Bounds along a uniform stretch of NeHe¹⁰⁺

Two electrons move in the continuum around fixed nuclei: Ne and He are a distance R apart. In atomic units Ĥ = h₁ + h₂ + 1/r₁₂ + 20/R, with h = −∇²/2 − 10/r_Ne − 2/r_He, and the last term of Ĥ is the Coulomb energy among the centres. The point group is C∞v, of whose rotations about the z axis only multiples of 45° are used to sort the states. Enclose the lowest singlet and triplet at R = 0.3, 0.5 and 1.25, and the two-electron levels between those sizes.

Bounds are rounded outwards (lower ones down, upper ones up), with a²L rounded down and the tangents' coefficients up. Gaps come from the printed numbers.

Certified lower bounds on the lowest few levels of h are:

R | 1σ | 2σ | 1π | 3σ
0.3 | −56.720 | −19.599 | −16.755 | −15.679
0.5 | −54.020 | −18.557 | −15.784 | −14.922
1.25 | −51.617 | −14.613 | −14.050 | −13.779

The electrons' repulsion is positive, so filling those levels gives a lower bound, called bare. Bazley's bound restores part of the repulsion, by the Cauchy–Schwarz inequality 1/r₁₂ ≥ (Q r₁₂ Q)⁻¹ on a set Q of orbital pairs. Correlated Gaussians give the upper bound. If that lies below Bazley's bound ρ on the next level of the same symmetry (or a later one, if several are treated together), their residual, weighted by the inverse kinetic energy, gives a third lower bound (Temple and Lehmann). The lowest singlet has no node and so is totally symmetric, while for other spins the lower bounds are taken over every symmetry and Gaussians are tried in the likeliest. The leading configurations' weights are uncertified. These first tables omit the Coulomb energy among the centres, and give in brackets the gap to the upper bound as a share of the trial function's mean electron repulsion W.

R | lowest singlet found | W | bare | Bazley | ρ | best enclosure
0.3 | ¹Σ⁺ (1σ)² over 99% | 5.951 | −113.440 | −107.754 (7.2%) | −73.44 | [−107.3238502, −107.3237992] (0.00086%)
0.5 | ¹Σ⁺ (1σ)² over 99% | 5.932 | −108.040 | −102.382 (7.4%) | −70.13 | [−101.9443779, −101.9443471] (0.00052%)
1.25 | ¹Σ⁺ (1σ)² over 99% | 5.937 | −103.234 | −97.564 (7.7%) | −59.78 (above three levels) | [−97.107725, −97.107684] (0.00069%)

R | lowest triplet found | W | bare | Bazley | ρ | best enclosure
0.3 | ³Σ⁺ 1σ 2σ over 99% | 2.410 | −76.319 | −73.878 (1.4%) | −70.39 | [−73.84596, −73.84434] (0.067%)
0.5 | ³Σ⁺ 1σ 2σ over 99% | 2.117 | −72.577 | −70.425 (1.0%) | −66.95 | [−70.40436, −70.40329] (0.051%)
1.25 | ³Σ⁺ 1σ 2σ 95%, 1σ 3σ 3% | 1.838 | −66.230 | −64.310 (1.8%) | −63.39 | [−64.28110, −64.27765] (0.19%)

R | triplet − singlet with Bazley's bounds | with the best
0.3 | [33.4457992, 33.90966] | [33.4778392, 33.4795102]
0.5 | [31.5193471, 31.97871] | [31.5399871, 31.5410879]
1.25 | [32.797684, 33.28635] | [32.826584, 32.830075]

Scaling lengths by R turns R²Ĥ into a kinetic energy plus R times a fixed potential, so for the total energy R²E is concave. At each size a, adding the centres' unrounded energy gives totals L ≤ E ≤ U. Chords of a²L bound R²E from below, and the trial function, of kinetic energy T, gives the tangent a²T + a(U − T)R from above. U is raised by 0.0001, which covers the rounding of T for R ≥ a/2.

a | singlet [L, U] | T | a²L | tangent | halfway to the next size
0.3 | [−40.6572, −40.6570] | 94.2732 | −3.6592 | 8.4846 − 40.4790R | E(0.4) ∈ [−60, −48]
0.5 | [−61.9444, −61.9442] | 93.8079 | −15.4861 | 23.4520 − 77.8760R | E(0.875) ∈ [−93, −58]
1.25 | [−81.1078, −81.1075] | 93.9041 | −126.7310 | 146.7252 − 218.7645R | —

a | triplet [L, U] | T | a²L | tangent | halfway to the next size
0.3 | [−7.1793, −7.1775] | 67.5207 | −0.6462 | 6.0769 − 22.4094R | E(0.4) ∈ [−25.8, −18.2]
0.5 | [−30.4044, −30.4031] | 63.1345 | −7.6011 | 15.7837 − 46.7688R | E(0.875) ∈ [−55, −32]
1.25 | [−48.2811, −48.2775] | 59.7224 | −75.4393 | 93.3163 − 134.9998R | —